Delsarte–Yudin bounds for 37 pure states on ℂP² with the harmonic contact repulsion max(0, 1 − r/0.8)²

N = 37 pure states of a system with 3 levels act as classical particles. Unit vectors x and y have the distance r = √(1 − |⟨x,y⟩|²). The energy E sums max(0, 1 − r/0.8)² over all 666 pairs, and E₀ is its minimum. Particles may coincide.

Bounds are rounded outwards (lower ones down, upper ones up). Gaps and the slack on the trial come from the printed bounds.

Write max(0, 1 − r/0.8)² as f(t), with t = |⟨x,y⟩|². The zonal polynomials of ℂP² are P₁ = (3t − 1)/2, P₂ = (10t² − 8t + 1)/3, P₃ = (35t³ − 45t² + 15t − 1)/4, P₄ = (126t⁴ − 224t³ + 126t² − 24t + 1)/5, P₅ = (462t⁵ − 1050t⁴ + 840t³ − 280t² + 35t − 1)/6, … By the addition theorem, each structure factor S_k = 1 + (2/37) Σ_pairs P_k(t) is a sum of squares. For h = Σ c_k P_k,
E = 684.5 c₀ − 18.5 h(1) + Σ_pairs (f − h) + 18.5 Σ_(k≥1) c_k S_k,
so E₀ ≥ 684.5 c₀ − 18.5 h(1) if h ≤ f and c₁, c₂, … ≥ 0. Numerically f = 0.0273 + 0.144 P₁ + 0.231 P₂ + 0.177 P₃ + 0.0754 P₄ + 0.0445 P₅ + 0.0499 P₆ + 0.0325 P₇ + 0.0167 P₈ + … No coefficient with 1 ≤ k ≤ 20 is below −10⁻⁵.

Linear programs find h, and interval arithmetic proves h ≤ f. The dual optimum (uncertified) gives a particle w partners at each contact point t, and its first negative S_k shows the least degree worth trying next. Up to degree 1 nothing beats h = 0 noticeably.
degree | t (w) with w ≥ 0.01 | f(t) | lower bound | next S_k ≤ −0.002 (k ≤ 20) | seconds
2 | 0 (11.1), 0.456 (24.9) | 0, 0.006 | 2.79 | S₃ = −3.0 | 0.09
3 | 0.124 (19.8), 0.547 (16.2) | 0, 0.025 | 7.600 | S₄ = −0.11 | 0.05
4 | 0.121 (19.4), 0.524 (13.2), 0.611 (3.4) | 0, 0.019, 0.049 | 7.625 | – | 0.06

The best of 300 descents has, numerically, 22 kinds of site, with t from 0.0004 to 0.707. Its S_k start 0.00092, 0.0022, 0.0063, 0.20, 3.1, 0.42, 0.30, 1.4. Its verified energy gives 7.625 ≤ E₀ ≤ 7.824. Relative to the upper bound, the gap is 64% at degree 2, 2.9% at 3 and 2.5% at 4.

A short certificate is exactly
h = 0.02324 + 0.1271 P₁ + 0.1868 P₂ + 0.1122 P₃,
with h ≤ f proved on 13 subintervals. It has h(1) = 0.44934 against f(1) = 1, so E₀ ≥ 7.594. Its slack on the trial is 0.230. From unrounded values, the S_k supply 10.0% of that, including S₂ (3.3%) and S₃ (5.8%). The table shares out the rest, assigning the trial's pairs to the nearest local minimum of f − h.
t | P₁, P₂, P₃ | f | h | pairs | share of slack
0.124 | −0.314, 0.054, 0.059 | 0 | −0.00001 | 362 | 64.6%
0.548 | 0.322, −0.127, −0.133 | 0.02548 | 0.02547 | 304 | 25.4%

The same h gives E₀ ≥ 0.01162N² − 0.22467N for every N.
N | lower | upper
35 | 6.371 | 6.568
36 | 6.971 | 7.090
37 | 7.594 | 7.824
38 | 8.241 | 8.556
39 | 8.911 | 9.294